A massless particle in a potential that changes its power: local-energy bounds for a nonlocal operator

In the continuum in three dimensions (ħ = c = 1), H = |p| + V(r), where |p| = √(−∇²) and V = 30r⁴/(1 + r²). Bound the lowest level E for ℓ = 0, ℓ = 1 and ℓ = 3. Gaps are relative to the kinetic energy.

Bounds are rounded outwards (lower ones down, upper ones up). Gaps come from the printed numbers.

Dividing out r^ℓ turns each sector into the radial problem in D = 3 + 2ℓ dimensions. The kernel of |p| is negative off the diagonal, so Barta's inequality survives: E ≥ inf L, with L = V + (|p|ψ)/ψ, for any positive ψ. Take ψ = z^h Q(z), with z = a²/(a² + r²), h = (D + 1)/2 and a polynomial Q. Since z^h is the Poisson kernel, |p| acts on it by a derivative in a, and further derivatives give |p|z^(h+j) = z^h Tⱼ(z)/a, with T₀ = 2hz − 1 and Tⱼ₊₁ = Tⱼ + [Tⱼ/2 − (1 − z)(hTⱼ + zTⱼ′)]/(h + j). For each number of terms, a is chosen anew and linear programs choose Q, which is rounded to integers, and interval arithmetic proves each infimum. The tables show L at a few radii, the Ritz upper bound from the same functions, and the gap between the two bounds.

For ℓ = 0, D = 3, and the recursion starts with T₀ = −1 + 4z, T₁ = −1/4 − 2z + 6z², T₂ = −1/8 − z/2 − 3z² + 8z³ and T₃ = −5/64 − z/4 − 3z²/4 − 4z³ + 10z⁴.
- a = 0.6 and Q = 1 give L = V + (−5 + 20z)/3 ≥ 3.6, tightest at r ≈ 0.42. This ψ has ⟨|p|⟩ = 5/2 and ⟨V⟩ ≈ 4.6037.
- a = 0.8 and Q = 1 + 3054z give L = V + (−7645 − 61040z + 183240z²)/(8Q) ≥ 3.77, tightest at r ≈ 0.41.
- a = 1.2 and Q = 7 − 25z + 23z² give L = V + (−145 + 2660z − 8760z² + 7360z³)/(48Q) ≥ 4.11, tightest at r ≈ 0.40.
- a = 0.8 and Q = 6 − 43z + 96z² − 50z³ give L = V + (−535 + 11920z − 81360z² + 154880z³ − 80000z⁴)/(128Q) ≥ 4.25, tightest at r ≈ 0 and 0.48.
- a = 0.8 and Q = 1 + 8933z − 64624z² + 164113z³ − 156443z⁴ + 51009z⁵ give L ≥ 4.374, tightest at r ≈ 0.23 and 0.50.
terms | L(0.08) | L(0.2) | L(0.4) | L(1) | L(2) | lower | upper | gap | lower bound's time
1 | 4.88 | 4.38 | 3.61 | 15.10 | 94.88 | 3.6 | 7.104 | 102% | 10 ms
2 | 4.61 | 4.27 | 3.77 | 14.63 | 92.28 | 3.77 | 4.827 | 31% | 0.1 s
3 | 4.60 | 4.40 | 4.12 | 5.80 | 96.85 | 4.11 | 5.041 | 27% | 0.2 s
4 | 4.30 | 4.41 | 4.30 | 6.68 | 95.73 | 4.25 | 4.438 | 5.5% | 0.2 s
6 | 4.445 | 4.378 | 4.386 | 4.559 | 94.98 | 4.374 | 4.4007 | 0.78% | 0.5 s
With up to eight terms Ritz reaches 4.3983, which leaves a gap of 0.71% of the kinetic energy, itself about 3.42.

For ℓ = 1, D = 5, and the recursion starts with T₀ = −1 + 6z, T₁ = −1/6 − 2z + 8z², T₂ = −1/16 − 3z/8 − 3z² + 10z³ and T₃ = −1/32 − 3z/20 − 3z²/5 − 4z³ + 12z⁴.
- a = 0.6 and Q = 1 give L = V + (−5 + 30z)/3 ≥ 5.72, tightest at r ≈ 0.48. This ψ has ⟨|p|⟩ = 25/6 and ⟨V⟩ ≈ 3.9857.
- a = 0.5 and Q = 3 − 2z give L = V + (−16 + 132z − 96z²)/(3Q) ≥ 5.83, tightest at r ≈ 0.49.
- a = 1.2 and Q = 9 − 29z + 24z² give L = V + (−85 + 1545z − 4560z² + 3600z³)/(18Q) ≥ 6.25, tightest at r ≈ 0.44.
- a = 0.8 and Q = 7 − 49z + 105z² − 55z³ give L = V + (−1765 + 52260z − 323520z² + 609600z³ − 316800z⁴)/(384Q) ≥ 6.36, tightest at r ≈ 0.52.
- a = 0.8 and Q = 1 + 15236z − 107759z² + 268152z³ − 259393z⁴ + 87019z⁵ give L ≥ 6.519, tightest at r ≈ 0.29 and 0.54.
terms | L(0.08) | L(0.25) | L(0.5) | L(1.2) | L(2.5) | lower | upper | gap | lower bound's time
1 | 8.16 | 6.96 | 5.73 | 25.83 | 160.5 | 5.72 | 8.153 | 48% | 7 ms
2 | 6.81 | 6.82 | 5.83 | 25.67 | 160.4 | 5.83 | 7.091 | 25% | 80 ms
3 | 6.89 | 6.54 | 6.29 | 25.22 | 162.5 | 6.25 | 7.557 | 26% | 0.1 s
4 | 6.51 | 6.70 | 6.37 | 11.61 | 162.2 | 6.36 | 6.591 | 4.5% | 0.2 s
6 | 6.823 | 6.527 | 6.523 | 21.10 | 161.4 | 6.519 | 6.5501 | 0.61% | 0.4 s
With up to eight terms Ritz reaches 6.5471, which leaves a gap of 0.55% of the kinetic energy, itself about 5.09.

For ℓ = 3, D = 9, and the recursion starts with T₀ = −1 + 10z, T₁ = −1/10 − 2z + 12z², T₂ = −1/40 − z/4 − 3z² + 14z³ and T₃ = −1/112 − z/14 − 3z²/7 − 4z³ + 16z⁴.
- a = 0.6 and Q = 1 give L = V + (−5 + 50z)/3 ≥ 9.48, tightest at r ≈ 0.57. This ψ has ⟨|p|⟩ = 15/2 and ⟨V⟩ ≈ 3.5143.
- a = 0.6 and Q = 3 − 2z give L = V + (−14 + 170z − 120z²)/(3Q) ≥ 9.58, tightest at r ≈ 0.55.
- a = 1 and Q = 8 − 32z + 33z² give L = V + (−45 + 1086z − 3864z² + 3696z³)/(8Q) ≥ 10.07, tightest at r ≈ 0.56.
- a = 1 and Q = 11 − 48z + 65z² − 24z³ give L = V + (−2131 + 53610z − 213000z² + 281680z³ − 107520z⁴)/(280Q) ≥ 10.11, tightest at r ≈ 0.52.
terms | L(0.1) | L(0.3) | L(0.6) | L(1.2) | L(3) | lower | upper | gap | lower bound's time
1 | 14.55 | 11.89 | 9.53 | 27.16 | 242.0 | 9.48 | 11.015 | 19% | 10 ms
2 | 11.96 | 10.98 | 9.69 | 27.44 | 242.1 | 9.58 | 10.719 | 14% | 0.1 s
3 | 11.97 | 11.00 | 10.09 | 27.10 | 243.7 | 10.07 | 10.564 | 6.2% | 0.2 s
4 | 11.19 | 10.59 | 10.17 | 28.03 | 243.7 | 10.11 | 10.350 | 3.0% | 0.2 s
With up to eight terms Ritz reaches 10.322, which leaves a gap of 2.7% of the kinetic energy, itself about 7.99.

The step from ℓ = 0 to ℓ = 1 is between 2.120 and 2.174.